Charge transfer with five strictly correlated electrons on 6 sites of a triangular lattice

A finite lattice model has five electrons, at most two per site. Along two unit vectors at 60°, the sites are A (1,0), B (2,0), C (0,1), D (1,1), E (2,1), F (0,2):

   A B
  C D E
   F

The Coulomb pair energy 36/r is rounded to w = 36, 21, 18 at squared distances r² = 1, 3, 4. A pair on one site has w = 70. For 0 ≤ x ≤ 1 the mean occupations are ρ = A 0.4, B x, C 0.1 + x, D 2 − x, E 1.6 − x, F 0.9. A plan is a mixture of configurations (lists of occupied sites) with these means, and V(x) is the least mean repulsion of any plan.

The pair energies are
   A  B  C  D  E  F
A 70 36 36 36 21 21
B    70 21 36 36 18
C       70 36 18 36
D          70 36 36
E             70 21
F                70

Lower bounds. For a potential u on the sites, let c be the least of repulsion minus summed u over the 126 configurations. Averaging over a plan gives V(x) ≥ c + Σ u_i ρ_i(x), a line of slope u_B + u_C − u_D − u_E. Each u below is optimal at the stated x, and a configuration that attains c is in brackets.
1. At x = 0, u = (0, 12, 12, 82, 49, 18) has c = 349 − 231 = 118 (ADDEF) and Σuρ = 259.8 − 107x, so V ≥ 377.8 − 107x.
2. At x = 1, u = (18, 15, 37, 67, 0, 3) has c = 312 − 140 = 172 (ABCDF) and Σuρ = 147.6 − 15x, so V ≥ 319.6 − 15x.
3. Lines 1 and 2 cross at x ≈ 0.63, where u = (15, 12, 15, 67, 0, 3) has c = 361 − 164 = 197 (ABDDF) and Σuρ = 144.2 − 40x, so V ≥ 341.2 − 40x.
4. Lines 1 and 3 cross at x ≈ 0.55, where u = (0, 0, 12, 67, 31, 0) has c = 361 − 177 = 184 (ACDDE) and Σuρ = 184.8 − 86x, so V ≥ 368.8 − 86x.
5. Lines 2 and 3 cross at x ≈ 0.86, where u = (18, 15, 18, 67, 0, 3) has c = 312 − 121 = 191 (ABCDF) and Σuρ = 145.7 − 34x, so V ≥ 336.7 − 34x.
6. Lines 1 and 4 cross at x ≈ 0.43, where u = (0, 12, 12, 79, 46, 15) has c = 349 − 219 = 130 (ADDEF) and Σuρ = 246.3 − 101x, so V ≥ 376.3 − 101x.

Upper bounds. At both ends, and wherever the highest line changes, a plan attains it:
x = 0: 0.5 DDEEF + 0.4 ADDEF + 0.1 CDDEE costs 0.5·398 + 0.4·349 + 0.1·392 = 377.8.
Lines 1 and 6, x = 1.5/6 = 0.25: 0.4 ADDEF + 0.25 BDDEF + 0.25 CDEEF + 0.1 CDDEE costs 0.4·349 + 0.25·361 + 0.25·328 + 0.1·392 = 351.05.
Lines 6 and 4, x = 7.5/15 = 0.5: 0.5 BCDEF + 0.4 ADDEF + 0.1 CDDEE costs 0.5·294 + 0.4·349 + 0.1·392 = 325.8.
Lines 4 and 3, x = 27.6/46 = 0.6: 0.6 BCDEF + 0.3 ADDEF + 0.1 ACDDE costs 0.6·294 + 0.3·349 + 0.1·361 = 317.2.
Lines 3 and 5, x = 4.5/6 = 0.75: 0.6 BCDEF + 0.15 ABDDF + 0.15 ACDEF + 0.1 ACDDE costs 0.6·294 + 0.15·361 + 0.15·297 + 0.1·361 = 311.2.
Lines 5 and 2, x = 17.1/19 = 0.9: 0.6 BCDEF + 0.3 ABCDF + 0.1 ACDDE costs 0.6·294 + 0.3·312 + 0.1·361 = 306.1.
x = 1: 0.5 BCDEF + 0.4 ABCDF + 0.1 BCCDE costs 0.5·294 + 0.4·312 + 0.1·328 = 304.6.
Mixing neighbouring plans attains it in between, so V is exact throughout. Its greatest sag below its end-to-end chord is 16.68, and relative to that the largest gap was 35% with 2 lines, 15% with 3 and 6.4% with 4 or 5.

At a kink two potentials are optimal, so their difference stops a combination of counts n from fluctuating:
x | slope | in every optimal plan
0.25 | −107 → −101 | n(ABC) = 1
0.5 | −101 → −86 | 5n(AC) + n(BD) = 7
0.6 | −86 → −40 | 12n(A) + 9n(B) − 3n(D) − 34n(E) = −28, and also n(E) = 1
0.75 | −40 → −34 | n(ABC) = 2
0.9 | −34 → −15 | n(C) = 1
For any bias b between −86 and −40, V(x) − bx is least at x = 0.6.